Bosons with three-body repulsion on the hexagonal close-packed lattice at filling 2

Each site of the infinite hexagonal close-packed lattice holds any number of bosons, n = b†b. A site has 6 in-plane bonds and 6 interlayer bonds.
H = −Σ_in-plane K_ij − Σ_interlayer K_ij + Σ u_i, with K_ij = b_i†b_j + h.c. and u = −5n(n − 1) + 10n(n − 1)(n − 2).
Bound e, the lowest energy per site at mean density ⟨n⟩ = 2.

Bounds and percentage ranges are rounded outwards (lower ends down, upper ends up). Gaps and other percentages come from the printed numbers.

Anderson's bound writes H as a sum of overlapping cluster Hamiltonians h, each at least its lowest level. Single bonds need no chemical potential here. Each h conserves N = Σ n, so small N can be diagonalized (levels at or near the minimum are rounded down, to certified floors). For the tail of large N, h is bounded by a sum of one-site floors, since ±K_ij ≤ n_i + n_j.
An in-plane bond has h = −K₁₂ + (1/12)(u₁ + u₂). On |2, 2⟩, |3, 1⟩, |4, 0⟩ (symmetrized) it is [−5/3, −2√3, 0; −2√3, 5/2, −2; 0, −2, 15]. For N = 0…4 the lowest levels are 0, −1, −2.46, −3.346, −3.6786. For whole n the floor is (5/6)n³ − (35/12)n² + (13/12)n ≥ 2n − 41/6 on each end, so h ≥ 2N − 41/3, which is at least −3.6667 from N = 5 on.
An interlayer bond has the same h as an in-plane bond.
So e ≥ 3 × (−3.6786) + 3 × (−3.6786) ≥ −22.072.

Trial states bound e from above. The best Gutzwiller product of one-site states that was found has probabilities P(0), P(1), … ≈ 0.010, 0.157, 0.659, 0.170, 0.004, <0.001, … with |⟨b⟩| = 1.12. From its unrounded amplitudes, on-site energy −0.848 and hopping −15.168 give e ≤ −16.016. Products of clusters of 2 sites, holding 1/6 of the interlayer bonds, give −16.034. Those of 3 sites, holding 1/9 of the in-plane bonds and 2/9 of the interlayer bonds, give −16.054. Those of 4 sites, holding 1/4 of the in-plane bonds and 1/4 of the interlayer bonds, give −16.075.

In the table, a cluster's bonds first have equal weights within a class, each with its share of its ends. Then each u, n and bond gets its own weight. The chemical potential is optimized for every entry. Sectors up to the listed N are certified one by one, on symmetric states, which hold the lowest level by Perron–Frobenius. A 4-clique is four mutually bonded sites. Gaps from the reweighted bounds to −16.075 are relative to T = 15.2, the size of the hopping energy in the cluster product.
clusters | sites | N ≤ | states in the largest sector | e ≥ (equal) | e ≥ (reweighted) | gap | seconds
bonds | 2, 2 | 24 | 13 | −22.072 | −22.072 | 39% | 0.1
triangles | 3, 3, 3 | 9 | 30 | −19.875 | −19.826 | 25% | 0.5
4-cliques | 4 | 12 | 102 | −18.789 | −18.789 | 18% | 0.2

For the 4-cliques, leaving the weights of n or of u unoptimized gives −18.789 or −18.789. With all weights free, also making equivalent sites agree on every P(n) up to n = 5 adds nothing visible. At the reweighted optimum (−18.789) the 4-site cluster has N = 8, and P(n) ≈ 0.005, 0.140, 0.708, 0.144, 0.003, <0.001, … on a site of degree 3, against 0.010, 0.157, 0.660, 0.169, 0.004, <0.001, … in the cluster product. Thus −18.789 ≤ e ≤ −16.075, and the Gutzwiller bound is too high by 0.38% to 19% of T.

With the hopping scaled by s, using reweighted 4-cliques:
s | e ≥ | Gutzwiller e ≤ | its largest |⟨b⟩|
1/4 | −10.440 | −10.000 | 0
1/2 | −12.063 | −10.215 | 0.65
3/4 | −14.975 | −12.544 | 1.01
5/4 | −23.125 | −20.023 | 1.18
3/2 | −27.775 | −24.351 | 1.22
2 | −37.640 | −33.607 | 1.26
As e is concave in s, the true hopping energy at s = 1 is at least (−37.64 + 16.075)/1 = −21.565 and at most (−16.075 + 12.063)/0.5 = −8.024.